Temple and Schur bounds for Cu₅Mn as a centred wheel with 5 spokes

Sites 1…5 are Cu²⁺ (s = 1/2); site 6 is Mn²⁺ (s = 5/2). H = Σ J Sᵢ·Sⱼ over 10 bonds (model values, cm⁻¹):
J = 34 on 4–6
J = 30 on 1–6, 2–6, 3–6
J = 26 on 5–6
J = −10 on 1–2, 1–5, 2–3, 3–4, 4–5
Bound E(S), the lowest energy of total spin S, and find the ground state's spin.

Bounds are rounded outwards (lower ones down, upper ones up), and the terms of Schur's sum are rounded up. Errors and differences come from the printed numbers.

With S(…) summing spins, H is H₀ = −10 S(1,4)·S₅ − 10 S₂·S₃ + 30 S(1…5)·S₆ plus V = −10 S₁·S₂ − 10 S₃·S₄ + 4 S₄·S₆ − 4 S₅·S₆. If S(1,4), S(1,4,5), S(2,3) and S(1…5) have spins a, b, c and d, H₀ has Kambe's levels ε = 5 a(a+1) − 5 b(b+1) − 5 c(c+1) − 15 d(d+1) + 15 S(S+1) − 120. Piece by piece,
  −10 S₁·S₂ ≥ −10×(1/2)×(1/2) = −2.5
  −10 S₃·S₄ ≥ −10×(1/2)×(1/2) = −2.5
  4 S₄·S₆ ≥ −4×(1/2)×(5/2 + 1) = −7
  −4 S₅·S₆ ≥ −4×(1/2)×(5/2) = −5
So V ≥ −2.5 − 2.5 − 7 − 5 = −17.

By Weyl, a sector's nth level is at least its nth ε − 17; ρ is this bound for n = 2. Its first Kambe state has ⟨H⟩ = η ≥ E, where each bond of V adds J × projection factors × the dot product of the groups it joins. V's squared elements w to other states follow from 6j symbols, and only nonzero ones are listed. Temple gives E ≥ η − Σw/(ρ − η) if η < ρ. The Schur complement gives E ≥ L if L < ρ and Σ w/(ε − 17 − L) ≤ η − L.

S = 1, 5 multiplets: (a, b, c, d) = (1, 3/2, 1, 5/2) at ε = −240, (1, 3/2, 1, 3/2) at −165, (0, 1/2, 1, 3/2) at −160, (1, 3/2, 0, 3/2) at −155, …
  η = −240 − 10×(1/3)×(1/2)×(3/2) − 10×(1/2)×(1/3)×(3/2) + 4×(1/5)×(−31/4) − 4×(1/5)×(−31/4) = −245, and ρ = −182.
  To (0, 1/2, 1, 3/2) at −160: w = 4²×7/20 = 5.6
  To (1, 1/2, 1, 3/2) at −150: w = (4 + 2×4)²×7/60 = 16.8
  Temple: E ≥ −245 − 22.4/63 ≥ −245.356.
  Schur: L = −245.297 works, as 5.6/68.297 + 16.8/78.297 ≤ 0.082 + 0.2146 = 0.2966 ≤ 0.297.

S = 0, 1 multiplet: (a, b, c, d) = (1, 3/2, 1, 5/2) at ε = −270.
  η = −270 − 10×(1/3)×(1/2)×(3/2) − 10×(1/2)×(1/3)×(3/2) + 4×(1/5)×(−35/4) − 4×(1/5)×(−35/4) = −275, which is E.

Diagonalization certifies −245.2530 ≤ E(1) ≤ −245.2529. Errors from that upper end, relative to η − E ≈ −245 + 245.2529 = 0.2529, with Schur and Ritz keeping the lowest Kambe states exactly:
  Weyl: ≥ −257 (4645%)
  Temple: ≥ −245.356 (41%)
  1 state: ≥ −245.297 (17%), ≤ −245 (100%)
  2 states: ≥ −245.302 (19%), ≤ −245.000 (100%)
  3 states: ≥ −245.270 (6.8%), ≤ −245.060 (76%)
  4 states: ≥ −245.270 (6.8%), ≤ −245.061 (76%)
Schur's bound holds at every size, but need not rise with it.

For other spins Weyl gives E(2) ≥ −197 from (1, 3/2, 1, 5/2), E(3) ≥ −107 from (1, 3/2, 1, 5/2), E(4) ≥ 13 from (1, 3/2, 1, 5/2), and no less for the rest. So S = 0 is lowest, by between −245.253 + 275 = 29.747 and −245.2529 + 275 = 29.7471 cm⁻¹.